Lehmann's bounds on two ¹Σ⁺ levels of BLiH⁷⁺ (line, R = 0.5 bohr)

Two electrons move in the continuum around fixed nuclei: B, Li and H lie on a line in that order, with spacing R, where R = 0.5. In atomic units Ĥ = h₁ + h₂ + 1/r₁₂, with h = −∇²/2 − 5/r_B − 3/r_Li − 1/r_H. Energies omit the nuclear repulsion, 3/0.5 + 15/0.5 + 5/1 = 41. The point group is C∞v, of whose rotations about the z axis only multiples of 45° are used to sort the states. In the sector ¹Σ⁺ (totally symmetric), the levels are E₀ ≤ E₁ ≤ …, with each multiplet counted once. Enclose the lowest few together.

Energy bounds are rounded outwards (lower ones and ρ down, upper ones up), and certified gaps are rounded up. The height above E₀ and its percentage come from the printed bounds.

The states of h below −1.95 are counted by the eigenvalues above 1 of its Birman–Schwinger kernel. Expanding that in 1950 Sturmians, with a bound on the rest, shows that eigenvalue number 31 is at most 0.956, so there are only 30: 10×σ + 6×π + 3×δ + φ. Gaussian orbitals |i⟩ approximate those, and 3×σ + 2×π more allow for correlation. Bounds on their residuals prove h ≥ Σ eᵢ|i⟩⟨i| − 1.95(1 − P), where P projects on all 37. These are the main ones used below, with their radius about the centre of charge, their mean inverse distance from each kind of centre (which shows where they sit) and their e:

orbital | √⟨r²⟩ | ⟨1/r_B⟩ | ⟨1/r_Li⟩ | ⟨1/r_H⟩ | e
1σ | 0.390 | 4.72 | 2.52 | 1.15 | −20.056
2σ | 0.557 | 2.36 | 3.19 | 1.94 | −12.000
3σ | 1.06 | 1.41 | 1.25 | 0.96 | −6.833
4σ | 1.2 | 1.23 | 1.27 | 1.61 | −5.341
5σ | 1.3 | 1.02 | 1.09 | 0.88 | −4.719
6σ | 2.1 | 0.71 | 0.67 | 0.56 | −3.424

Without repulsion a configuration has its bare energy, the sum of its e. A state with an electron outside P is only known to lie above −20.056 − 1.95 = −22.006, a ceiling on every bound from these orbitals. Bazley's projection restores part of the repulsion: by Cauchy–Schwarz, 1/r₁₂ is at least the operator that is (Q r₁₂ Q)⁻¹ on a set Q of configurations and 0 elsewhere, so that replacement lowers every level.

Alone in Q, a configuration is lifted by 1/⟨r₁₂⟩, which is less than its true ⟨1/r₁₂⟩, while the others stay at their bare energies. The lowest few are:

sector | configuration | bare | ⟨r₁₂⟩ | bare + 1/⟨r₁₂⟩ | ⟨1/r₁₂⟩
¹Σ⁺ | (1σ)² | −20.056 − 20.056 = −40.112 | 0.4453 | −37.87 | 3.03
¹Σ⁺ | 1σ 2σ | −20.056 − 12.000 = −32.056 | 0.5793 | −30.33 | 2.44
¹Σ⁺ | 1σ 3σ | −20.056 − 6.833 = −26.889 | 1.001 | −25.89 | 1.39
¹Σ⁺ | 1σ 4σ | −20.056 − 5.341 = −25.397 | 1.203 | −24.57 | 1.18
¹Σ⁺ | 1σ 5σ | −20.056 − 4.719 = −24.775 | 1.252 | −23.98 | 1.01
¹Σ⁺ | (2σ)² | −12.000 − 12.000 = −24.000 | 0.6745 | −22.52 | 2.07
¹Σ⁺ | 1σ 6σ | −20.056 − 3.424 = −23.480 | 1.965 | −22.97 | 0.705

That projection supplies a ρ ≤ Eₙ. Take the lowest n Ritz functions ψ of K correlated Gaussians, with upper bounds λ and residuals r = (Ĥ − λ)ψ. If their matrix of (Ĥ − x)(Ĥ − ρ) has k negative eigenvalues, then at least k levels lie between x and ρ, so Eₙ₋ₖ > x. That is Lehmann's bound. Even with half its kinetic energy, h is certified to stay above −34. So with T the electrons' kinetic energy and any s > 0, Ĥ + c ≥ (T + s)/2 for c = 68 + s/2. Dividing the product by Ĥ + c gives a weighted bound, in which (ρ + c)μ takes the place of ‖r‖² when x is near λ, for a certified μ ≥ 2⟨r|(T + s)⁻¹|r⟩. For comparison, "one by one" estimates the gap from applying that to single functions from the top down, each taking as its ρ the better of the result for the level above and Bazley's bound on it.

¹Σ⁺ has 13·14/2 (σ⊗σ) + 8·9/2 (π⊗π) + 3·4/2 (δ⊗δ) + 1·2/2 (φ⊗φ) = 134 configurations. With Q made from the lowest orbitals:

orbitals | size of Q | E₀ ≥ | E₁ ≥ | E₂ ≥
1 | 1 | −37.867 | −32.056 | −26.889
2 | 3 | −37.788 | −30.260 | −26.889
4 | 4 | −37.774 | −30.258 | −26.889
5 | 7 | −37.727 | −30.248 | −25.835
7 | 16 | −37.704 | −30.160 | −25.824
13 | 22 | −37.697 | −30.155 | −25.822
17 | 52 | −37.678 | −30.130 | −25.777
30 | 83 | −37.670 | −30.127 | −25.764
33 | 101 | −37.630 | −30.007 | −25.754
37 | 134 | −37.450 | −29.927 | −25.646

Take n = 2, ρ = −25.646, s = 20 and c = 78. In brackets is each Ritz value's gap to its weighted lower bound, with both rounded outwards:

K | λ₀ | λ₁ | seconds
8 | −37.005 (1.913) | −29.380 (6.817) | 0.1
16 | −37.177 (0.479) | −29.643 (2.052) | 0.3
32 | −37.212 (0.116) | −29.714 (0.530) | 0.7
64 | −37.221 (0.015) | −29.731 (0.065) | 2.1
128 | −37.2225 (0.0015) | −29.7339 (0.0063) | 6.1
256 | −37.22267 (0.00014) | −29.73408 (0.00068) | 27

At K = 256, the certified gaps compare with the estimates from the matrix's diagonal alone:

level | ‖r‖²/(ρ − λ) | unweighted gap | μ(ρ + c)/(ρ − λ) | weighted gap | one by one
E₀ | 4.89/11.57667 ≈ 0.42 | 0.43 | 2.78×10⁻⁵·52.354/11.57667 ≈ 0.00013 | 0.00014 | 0.00018
E₁ | 4.06/4.08808 ≈ 0.99 | 1.0 | 5.19×10⁻⁵·52.354/4.08808 ≈ 0.00066 | 0.00068 | 0.00066

level | leading configurations (uncertified) | best enclosure | height above E₀
E₀ | (1σ)² 99% | [−37.22281, −37.22267] | —
E₁ | 1σ 2σ 98% | [−29.73476, −29.73408] | [7.48791, 7.48873] (±0.0055%)